Pairing of 36 active protons in the orbits above ²⁰⁸Pb: quasi-spin bounds

Above a frozen core, the model keeps six levels (h9/2, f7/2, i13/2, f5/2, p3/2, p1/2) at ε = 0, 0.9, 1.6, 2.8, 3.1, 3.6 MeV, with room for Ω = 5, 4, 7, 3, 2, 1 time-reversed pairs. All 36 protons are paired (seniority 0). With p_j pairs in level j, and S₊ = Σ S_j₊ creating a pair in any state,
H = 1.8 p₂ + 3.2 p₃ + 5.6 p₄ + 6.2 p₅ + 7.2 p₆ − G S₊S₋, G = 0.25 MeV.
Bound the lowest energy E in this sector.

Bounds are rounded outwards (lower ones down, upper ones up), and the terms that go into them to the safe side. Gaps come from the printed numbers, unless stated otherwise.

The levels are quasi-spins 5/2, 2, 7/2, 3/2, 1, 1/2, with S_j₊S_j₋ = p_j(Ω_j − p_j + 1). The Fermi sea p = (5, 4, 7, 2, 0, 0) gives E ≤ 40.8 − 0.25·(5·1 + 4·1 + 7·1 + 2·2) = 35.8. The total quasi-spin is ≤ 11, so its Casimir gives S₊S₋ ≤ 18·5 = 90 and E ≥ 40.8 − 0.25·90 = 18.3. The state φ that attains 90 fills each level to 9/11, and has energy (9/11)·66 − 22.5 ≤ 31.50.

Schur complement. The state φ draws 18 of 22 places without replacement, so its energy variance is (18·4/21)·[307.44/22 − (66/22)²] ≤ 17.056. Orthogonal to φ the quasi-spin is ≤ 10, so S₊S₋ ≤ 17·4 and H ≥ 40.8 − 0.25·68 = 23.8. The lower root of (31.5 − E)(23.8 − E) = 17.056 gives E ≥ 22.00.

Cauchy–Schwarz. Here the hole ordering S₊S₋ = S₋S₊ + 14 does better. With weights w = 0.132, 0.131, 0.279, 0.194, 0.153, 0.111 of sum 1, S₋S₊ ≤ Σ S_j₋S_j₊/w_j, so H ≥ Σ f_j(p_j) − 3.5 with convex f_j:
f₁ = −(0.25/0.132)(p + 1)(5 − p), increments −5.68, −1.89, 1.89, 5.68, 9.47
f₂ = 1.8 p − (0.25/0.131)(p + 1)(4 − p), increments −2.02, 1.80, 5.62, 9.43
f₃ = 3.2 p − (0.25/0.279)(p + 1)(7 − p), increments −1.28, 0.51, 2.30, 4.10, 5.89, 7.68, 9.47
f₄ = 5.6 p − (0.25/0.194)(p + 1)(3 − p), increments 4.31, 6.89, 9.47
f₅ = 6.2 p − (0.25/0.153)(p + 1)(2 − p), increments 6.20, 9.47
f₆ = 7.2 p − (0.25/0.111)(p + 1)(1 − p), increments 9.45
The 18 smallest increments end at 9.45 (next: 9.47) and give p = (4, 4, 6, 2, 1, 1), so E ≥ −9.47 + 7.2 + 12.927 + 7.334 + 2.932 + 7.2 − 3.5 ≥ 24.62.

Two-level pieces. Write H as a sum of five pieces, each with one step of the spectrum and a share of G, so that E is at least the sum of their minima. With q pairs above level k, a piece is tridiagonal in q, for two quasi-spins that Perron–Frobenius makes maximal.
k | piece | quasi-spins | q | lowest ≥
1 | 1.8 q − 0.02 S₊S₋ | 5/2, 17/2 | 13 to 17 | 21.942
2 | 1.4 q − 0.05 S₊S₋ | 9/2, 13/2 | 9 to 13 | 9.294
3 | 2.4 q − 0.1325 S₊S₋ | 8, 3 | 2 to 6 | −1.782
4 | 0.6 q − 0.03 S₊S₋ | 19/2, 3/2 | 0 to 3 | −1.559
5 | 1 q − 0.0175 S₊S₋ | 21/2, 1/2 | 0 to 1 | −1.289
Piece 1 has diagonal (22, 23.92, 25.92, 28, 30.16) and off-diagonal −0.02·(√280, √360, √288, √136). Shifted by −21.942, its pivots are 0.0580, 0.0470, 0.912, 5.93, 8.2 > 0.
Piece 4 has diagonal (−1.08, −1.02, −0.84, −0.54) and off-diagonal −0.03·(√108, √204, √192). Shifted by 1.559, its pivots are 0.479, 0.336, 0.173, 0.018 > 0.
Piece 5 has diagonal (−1.26, −0.505) and off-diagonal −0.0175·(√72). Shifted by 1.289, its pivots are 0.0290, 0.024 > 0.
Summing all five, E ≥ 26.60.

Barta. No off-diagonal element of H is positive, so E is at least the least local energy Hψ/ψ of any ψ > 0. With the amplitude Π x_j^p_j on each placement of the 18 pairs, Hψ/ψ = Σ 2ε_j p_j − G[18 + (Σ p_j/x_j)(Σ (Ω_j − p_j) x_j)]. For x = 1, 0.809, 0.661, 0.407, 0.34, 0.253, the five lowest of the 98 fillings p and the highest are
(5, 4, 3, 3, 2, 1): 53.2 − 0.25·(18 + 31.689·2.644) ≥ 27.75
(1, 4, 7, 3, 2, 1): 66 − 0.25·(18 + 33.741·4) ≥ 27.75
(5, 4, 7, 0, 2, 0): 42 − 0.25·(18 + 26.417·1.474) ≥ 27.76
(5, 0, 7, 3, 2, 1): 58.8 − 0.25·(18 + 32.796·3.236) ≥ 27.76
(5, 4, 7, 2, 0, 0): 40.8 − 0.25·(18 + 25.449·1.34) ≥ 27.77
(3, 4, 7, 3, 1, 0): 52.6 − 0.25·(18 + 28.8466·2.593) ≥ 29.40
So E ≥ 27.75.

The projected BCS state (S₁₊ + 0.79 S₂₊ + 0.63 S₃₊ + 0.38 S₄₊ + 0.32 S₅₊ + 0.25 S₆₊)¹⁸|0⟩/18! has a squared norm of about 0.000585, the t¹⁸ coefficient of (1 + t)⁵ (1 + 0.6241 t)⁴ (1 + 0.3969 t)⁷ (1 + 0.1444 t)³ (1 + 0.1024 t)² (1 + 0.0625 t). It has ⟨p⟩ ≈ 4.70, 3.63, 6.01, 2.03, 1.18, 0.454 and, from unrounded values, Σ 2ε_j⟨p_j⟩ ≤ 47.68465 and ⟨S₊S₋⟩ ≥ 77.44364, so E ≤ 47.68465 − 0.25·77.44364 ≤ 28.3238. Barta's least and greatest local energies Hψ/ψ for a converged ψ > 0 (98 components, 20 ms) give 28.3189 ≤ E ≤ 28.3190, with ⟨p⟩ ≈ 4.70, 3.63, 6.01, 2.01, 1.19, 0.456. That upper bound is a gain of 7.481 MeV on the sea, of which this projected state misses 0.064%.

The column G = 0.25 gives the gap from each lower bound above to 28.3190, as a share of that gain. The other two use their own gains, and retuned, unrounded bounds.
method | G = 0.0625 | G = 0.25 | G = 1 | time
Casimir | 1566% | 134% | 22% | <1 ms
Schur | 1537% | 84% | 1.5% | <1 ms
Cauchy–Schwarz | 305% | 49% | 20% | 50 ms
two-level pieces | 216% | 23% | 1.0% | 0.1 s
Barta | 111% | 7.6% | 0.23% | 60 ms